He⁺ at 0.5 bohr from a metal: a lower bound from the local energy, built term by term

An electron is kept in z > 0 by a hard wall, and is at distance b from a nucleus B of charge 2, fixed on the z axis at z = 0.5. Its distance from B's mirror image A is a. The medium behind the wall gives each charge an image of −1 times that charge. E is the ground-state energy. In atomic units, without the constant Coulomb energy between A and B,
  H = −∇²/2 + V, with V = 2/a − 2/b − 1/(4z).
A large variational calculation gives E ≈ −0.30354 (computed), and the continuum starts at −0.03125. The task is to prove a lower bound without a basis set.

Use the prolate spheroidal coordinates λ = a + b and μ = a − b, and let p = λ² − μ², so that λ ≥ 1, 0 ≤ μ ≤ 1 and V = −1/(2λμ) − 8μ/p. The lowest state is unique and has no nodes, so it is a function of λ and μ. With Δ = ∇²,
  |∇λ|² = 4(λ² − 1)/p, |∇μ|² = 4(1 − μ²)/p, ∇λ·∇μ = 0, Δλ = 8λ/p, Δμ = −8μ/p.

The local energy of φ = exp(−S) is
  W = Hφ/φ = V + ΔS/2 − |∇S|²/2.
For any state ψ of this form, integration by parts gives ⟨ψ|H − W|ψ⟩ = ∫|∇ψ − ψ∇φ/φ|²/2 ≥ 0, so E ≥ inf W (Barta's inequality). Here S must be finite inside the region. It may have cusps, but no kink across a surface, which would add a delta function to W. W is concave in the coefficients of S, so optimizing them is a convex problem with one constraint for each configuration, and only a few constraints are active. Adding a multiple of f to S changes W at the rate Δf/2 − ∇S·∇f. It can raise the best bound by at most its coefficient times the sum of these rates, weighted by the active constraints' Lagrange multipliers. Limits are for ε → 0⁺. Where W diverges, the constraint is that its leading coefficient is not negative, and the rates are those of that coefficient. The rates use the printed coefficients. Multipliers and optimized values are only computed. The multipliers add up to 1, apart from those where W diverges, and negligible ones are left out. “Proved” means that W ≥ the bound, with its denominators cleared, was verified rigorously for all configurations by Bernstein subdivision. Proved bounds are rounded down, and the gaps and their percentages come from the bounds and E as printed.

Start with S = αλ + βμ + γ ln(λμ), for which
  W = −2γ(λ² − 1)/(λ²p) − 2γ(1 − μ²)/(μ²p) − 1/(2λμ) + 4αλ/p − 4(β + 2)μ/p − 2(γ/λ + α)²(λ² − 1)/p − 2(1 − μ²)(γ/μ + β)²/p.
With γ = −0.1, β = −1.2 and α = 0.84, E ≥ −1.78 is proved, which leaves a gap of 1.5 to the computed E.
At the optimum, the active constraints are:
  (1) λ = 1/ε + 1, μ = 0.95ε (far away): W → −2α² − 800γ²/361 − 800γ/361 − 10/19, multiplier 0.7
  (2) λ = 1, μ = 0.7 (between A and B, 0.15 from B): multiplier 0.3
Constraint (2) lies on λ = 1, where
  W = −2γ/μ² − 1/(2μ) + 4α/(1 − μ²) − 4(β + 2)μ/(1 − μ²) − 2(γ/μ + β)².

Each new term comes from a scan of simple ones, with constants sized from the variational wave function. Every candidate in turn is added, with all the coefficients roughly optimized, and one is picked by how much of the gap it closes, with a penalty for a long Δf. The other candidates shown are sampled afterwards, favouring those that gain, but leaving out any that beat it or nearly tie. Pairs of the candidates shown are tried too, though some may be skipped. A pair is kept only if it looks clearly better than those tried that include the term picked and have no tiny coefficient. The search also tries dropping a term that it added earlier, or changing any constant in it. These tries are reported only when they are adopted.

Round 1. About 80 candidates are tried for a term δf, including these:
  f = ln(3 + λ − μ), Δf = (8(λ + μ)/(3 + λ − μ) + 4(μ² − λ²)/(3 + λ − μ)²)/p.
  f = 1/(2 − μ), Δf = (8(1 − μ²)/(2 − μ)³ − 8μ/(2 − μ)²)/p.
  f = ln(λ² + μ²), Δf = 8(2 + λ² + μ²)/(λ² + μ²)².
  f = μ²/(10 + λ), Δf = (8(1 − 3μ²)/(10 + λ) − 8λμ²/(10 + λ)² + 8μ²(λ² − 1)/(10 + λ)³)/p.
  f = ln(λ), Δf = 4(1/λ² + 1)/p.
  f = ln(1.5 + μ), Δf = (4(μ² − 1)/(1.5 + μ)² − 8μ/(1.5 + μ))/p.
With all the coefficients optimized again:
  f | rates at (1), (2) | weighted sum | best δ | bound
  ln(3 + λ − μ) | 0, 2.2 | 0.66 | 2.9 | −0.81
  1/(2 − μ) | 0, 1.8 | 0.54 | 0.048 | −1.71
  ln(λ² + μ²) | 0, 11 | 3.3 | 0.27 | −1.02
  μ²/(10 + λ) | 0, 0.32 | 0.096 | 0.57 | −1.70
  ln(λ) | 0, 7.8 | 2.3 | 1.0 | −0.50
  ln(1.5 + μ) | 0, −0.47 | −0.14 | −1.1 | −1.67
Keep ln(λ), so that S = αλ + βμ + γ ln(λμ) + δ ln(λ).
With δ = 1, γ = −0.66, β = −0.67 and α = 0.425, E ≥ −0.501 is proved, which leaves a gap of 0.20.
At the optimum, the active constraints are:
  (1) λ = 2.12, μ = 0.37 (0.88 from B): multiplier 0.46
  (2) λ = 1/ε + 1, μ = 1.8ε (far away): W → −2α² − 50γ²/81 − 50γ/81 − 5/18, multiplier 0.32
  (3) λ = 1.49, μ = 1 (on the axis, 0.25 from B): multiplier 0.22
Constraint (3) lies on μ = 1, where
  W = −2(γ + δ)/λ² − 1/(2λ) − 4(β − δ + 2)/(λ² − 1) + 4αλ/(λ² − 1) − 2(γ/λ + δ/λ + α)².

Round 2. About 70 candidates are tried for a term ηf, including these:
  f = 1/(10 + λ − μ), Δf = −80/((10 + λ − μ)³(λ − μ)).
  f = ln(1 + λμ), Δf = 4(μ² − λ²)/(p(1 + λμ)²).
  f = ln(λ² + μ²).
  f = μ⁶, Δf = 24(5μ⁴ − 7μ⁶)/p.
With all the coefficients optimized again:
  f | rates at (1), (2), (3) | weighted sum | best η | bound
  1/(10 + λ − μ) | 0.014, 0, −0.047 | −0.0039 | −35 | −0.401
  ln(1 + λμ) | 1.3, 0.27, −1.4 | 0.38 | 0.39 | −0.398
  ln(λ² + μ²) | −0.17, 0, −0.40 | −0.17 | −0.042 | −0.493
  μ⁶ | 0.29, 0, −20 | −4.3 | −0.0083 | −0.477
Keep ln(1 + λμ), so that S = αλ + βμ + γ ln(λμ) + δ ln(λ) + η ln(1 + λμ).
With η = 0.4, δ = 1, γ = −0.83, β = −0.793 and α = 0.39, E ≥ −0.401 is proved, which leaves a gap of 0.097.
At the optimum, the active constraints are:
  (1) λ = 2, μ = 1 (on the axis, 0.50 from B): multiplier 0.51
  (2) λ = 1/ε + 1, μ = 3ε (far away): W → −2α² − 2γ²/9 − γη/3 − η²/8 − 2γ/9 − η/8 − 1/6, multiplier 0.29
  (3) λ = 1.7, μ = 0.5 (0.60 from B): multiplier 0.16
  (4) λ = 1, μ = 0.34 (between A and B, 0.33 from B): multiplier 0.04

Round 3. About 70 candidates are tried for a term ζf, including these:
  f = μ²/λ, Δf = 8(1/λ − μ²/λ³ − 3μ²/λ)/p.
  f = λμ², Δf = 8(λ − 2λμ²)/p.
  f = 1/(2 − μ).
  f = 1/(1 + λ + μ), Δf = −8/((1 + λ + μ)³(λ + μ)).
  f = μ⁶.
  f = μ/λ², Δf = −24μ/(λ⁴p).
With all the coefficients optimized again:
  f | rates at (1), (2), (3), (4) | weighted sum | best ζ | bound
  μ²/λ | −0.89, 0, 1.7, 10 | 0.22 | 0.086 | −0.385
  λμ² | −5.1, 0, 4.9, 11 | −1.4 | −0.022 | −0.386
  1/(2 − μ) | −1.3, 0, 1.1, 4.6 | −0.30 | −0.067 | −0.389
  1/(1 + λ + μ) | 0.13, 0, −0.12, −2.4 | −0.049 | −1.4 | −0.344
  μ⁶ | −8, 0, 1.4, 1.1 | −3.8 | −0.0035 | −0.393
  μ/λ² | 0.36, 0, 0.90, 7.1 | 0.61 | 0.064 | −0.365
Keep 1/(1 + λ + μ), so that S = αλ + βμ + γ ln(λμ) + δ ln(λ) + η ln(1 + λμ) + ζ/(1 + λ + μ).
With ζ = −1.4, η = 0.6, δ = 0.772, γ = −0.992, β = −0.87 and α = 0.36, E ≥ −0.346 is proved, which leaves a gap of 0.042.
At the optimum, the active constraints are:
  (1) λ = 2.26, μ = 0.61 (0.83 from B): multiplier 0.349
  (2) λ = 1.89, μ = 0.85 (0.52 from B): multiplier 0.34
  (3) λ = 1/ε + 1, μ = 3ε (far away): W → −2α² − 2γ²/9 − γη/3 − η²/8 − 2γ/9 − η/8 − 1/6, multiplier 0.3
  (4) λ = 1, μ = 0.89 (between A and B, 0.055 from B): multiplier 0.007
  (5) λ = 1, μ = 0.14 (between A and B, 0.43 from B): multiplier 0.004

Round 4. About 70 candidates are tried for a term κf, including these:
  f = ln(1.3 − μ), Δf = (8μ/(1.3 − μ) − 4(1 − μ²)/(1.3 − μ)²)/p.
  f = ln(2 − μ), Δf = (8μ/(2 − μ) − 4(1 − μ²)/(2 − μ)²)/p.
  f = ln(10 + λμ), Δf = 4(μ² − λ²)/(p(10 + λμ)²).
  f = λμ/(10 + λμ), Δf = −80/(10 + λμ)³.
  f = λμ, Δf = 0.
  f = λ/(10 + λ), Δf = (8λ/(10 + λ) + 8(1 − 2λ²)/(10 + λ)² + 8(λ³ − λ)/(10 + λ)³)/p.
With all the coefficients optimized again:
  f | rates at (1), (2), (3), (4), (5) | weighted sum | best κ | bound
  ln(1.3 − μ) | −1.2, 0.39, 0, 15, −26 | −0.29 | no gain (meaning under about 1% of what is left to gain)
  ln(2 − μ) | −0.47, 0.38, 0, 8.4, −16 | −0.040 | −0.014 | −0.344
  ln(10 + λμ) | 0.083, −0.062, 0.044, 0.53, 2.8 | 0.036 | 0.64 | −0.329
  λμ/(10 + λμ) | 0.059, −0.066, 0.025, 0.47, 2.7 | 0.020 | 1.0 | −0.332
  λμ | 1.1, −0.55, 0.72, 6.0, 28 | 0.57 | 0.042 | −0.328
  λ/(10 + λ) | −0.0095, 0.028, 0, 1.6, 0.34 | 0.019 | 0.56 | −0.339
Keep λμ, so that S = αλ + βμ + γ ln(λμ) + δ ln(λ) + η ln(1 + λμ) + ζ/(1 + λ + μ) + κλμ.
With κ = 0.04, ζ = −1.7, η = 0.53, δ = 0.73, γ = −0.991, β = −0.918 and α = 0.363, E ≥ −0.33 is proved, which leaves a gap of 0.026.
At the optimum, the active constraints are:
  (1) λ = 2.6, μ = 1 (on the axis, 0.80 from B): multiplier 0.506
  (2) λ = 2.35, μ = 0.47 (0.94 from B): multiplier 0.33
  (3) λ = 1/ε + 1, μ = 4ε (far away): W → −2α² − γ²/8 − γη/5 − γκ − 2η²/25 − 4ηκ/5 − 2κ² − γ/8 − 2η/25 − 1/8, multiplier 0.12
  (4) λ = 1, μ = 0.79 (between A and B, 0.11 from B): multiplier 0.03
  (5) λ = 1.15, μ = 0.18 (0.49 from B): multiplier 0.007
  (6) λ = 1/ε + 1, μ = 1 (far away, on the axis): W → −2α² − 4ακ − 2κ², multiplier 0.007

Round 5. About 55 candidates are tried for a term νf, including these:
  f = ln(50 + λ²), Δf = (8(3λ² − 1)/(50 + λ²) + 16(λ² − λ⁴)/(50 + λ²)²)/p.
  f = 1/(2 − μ).
  f = λμ/(1 + λμ), Δf = −8/(1 + λμ)³.
  f = μ²/λ.
  f = 1/λ², Δf = 8(1/λ² − 3/λ⁴)/p.
  f = λ², Δf = 8(3λ² − 1)/p. It makes ε²W → −8ν² at λ = 1/ε + 1, μ = 1, so ν = 0.
  f = μ²/(0.5 + μ²), Δf = (8(1 − 3μ²)/(0.5 + μ²) + 8(7μ⁴ − 5μ²)/(0.5 + μ²)² + 32(μ⁴ − μ⁶)/(0.5 + μ²)³)/p.
With all the coefficients optimized again:
  f | rates at (1), (2), (3), (4), (5), (6) | weighted sum | best ν | bound
  ln(50 + λ²) | 0.025, 0.053, 0, 0.42, 0.15, 0 | 0.044 | 0.51 | −0.3173
  1/(2 − μ) | −0.69, 0.57, 0, 0.94, 5.4, 0 | −0.095 | −0.019 | −0.3266
  λμ/(1 + λμ) | −0.25, 0.081, −0.016, 1.3, 11, 0 | 0.014 | no gain
  μ²/λ | −0.26, 0.69, 0, −5.7, 7.6, 0 | −0.022 | no gain
  1/λ² | 0.30, 0.33, 0, −21, −2.3, 0 | −0.39 | −0.018 | −0.3241
  μ²/(0.5 + μ²) | −0.31, 0.73, 0, −3.1, 14, 0 | 0.089 | 0.037 | −0.3262
Keep ln(50 + λ²), so that S = αλ + βμ + γ ln(λμ) + δ ln(λ) + η ln(1 + λμ) + ζ/(1 + λ + μ) + κλμ + ν ln(50 + λ²).
With ν = 0.5, κ = 0.035, ζ = −1.7, η = 0.55, δ = 0.774, γ = −0.996, β = −0.9147 and α = 0.3, E ≥ −0.318 is proved, which leaves a gap of 0.014.
At the optimum, the active constraints are:
  (1) λ = 2.2, μ = 0.52 (0.84 from B): multiplier 0.326
  (2) λ = 2.1, μ = 0.97 (0.57 from B): multiplier 0.32
  (3) λ = 7, μ = 1 (on the axis, 3.0 from B): multiplier 0.21
  (4) λ = 7.73, μ = 0.32 (3.7 from B): multiplier 0.12
  (5) λ = 1, μ = 0.81 (between A and B, 0.095 from B): multiplier 0.02
  (6) λ = 1.08, μ = 0.15 (0.47 from B): multiplier 0.004

Round 6. About 50 candidates are tried for a term τf, including these:
  f = ln(1.5 − μ²), Δf = (8(3μ² − 1)/(1.5 − μ²) + 16(μ⁴ − μ²)/(1.5 − μ²)²)/p.
  f = ln(2 − μ²), Δf = (8(3μ² − 1)/(2 − μ²) + 16(μ⁴ − μ²)/(2 − μ²)²)/p.
  f = μ⁴, Δf = 16(3μ² − 5μ⁴)/p.
  f = 1/λ².
  f = ln(20 + λ² − μ²), Δf = (16(λ² − μ² − λ⁴ + μ⁴)/(20 + λ² − μ²)² − 8(2 − 3λ² − 3μ²)/(20 + λ² − μ²))/p.
With all the coefficients optimized again:
  f | rates at (1), (2), (3), (4), (5), (6) | weighted sum | best τ | bound
  ln(1.5 − μ²) | −1.5, 3.0, 0.33, −0.11, −6.2, −6.9 | 0.38 | no gain
  ln(2 − μ²) | −1.0, 1.7, 0.17, −0.079, −2.2, −5.1 | 0.18 | 0.0035 | −0.3171
  μ⁴ | 1.5, −3.4, −0.33, 0.054, 9.2, 0.76 | −0.47 | −0.0014 | −0.3171
  1/λ² | 0.39, 0.55, 0.012, 0.0083, −23, −4.2 | −0.17 | −0.019 | −0.3143
  ln(20 + λ² − μ²) | 0.055, 0.24, −0.29, −0.25, 1.2, −0.099 | 0.027 | 0.22 | −0.3144
Keep 1/λ², so that S = αλ + βμ + γ ln(λμ) + δ ln(λ) + η ln(1 + λμ) + ζ/(1 + λ + μ) + κλμ + ν ln(50 + λ²) + τ/λ².
With τ = −0.02, ν = 0.2, κ = 0.037, ζ = −1.75, η = 0.55, δ = 0.69, γ = −0.9975, β = −0.92 and α = 0.3502, E ≥ −0.3146 is proved, which leaves a gap of 0.011.

In all, S = 0.3502λ − 0.92μ − 0.9975 ln(λμ) + 0.69 ln(λ) + 0.55 ln(1 + λμ) − 1.75/(1 + λ + μ) + 0.037λμ + 0.2 ln(50 + λ²) − 0.02/λ²
gives E ≥ −0.3146. The gap is 0.75% of the first one, and 4.1% of the binding energy. Optimized, all the terms give −0.3143, and leaving out one that was added earlier would give:
  without ln(λ): −0.413
  without ln(1 + λμ): −0.395
  without 1/(1 + λ + μ): −0.391
  without λμ: −0.335
  without ln(50 + λ²): −0.324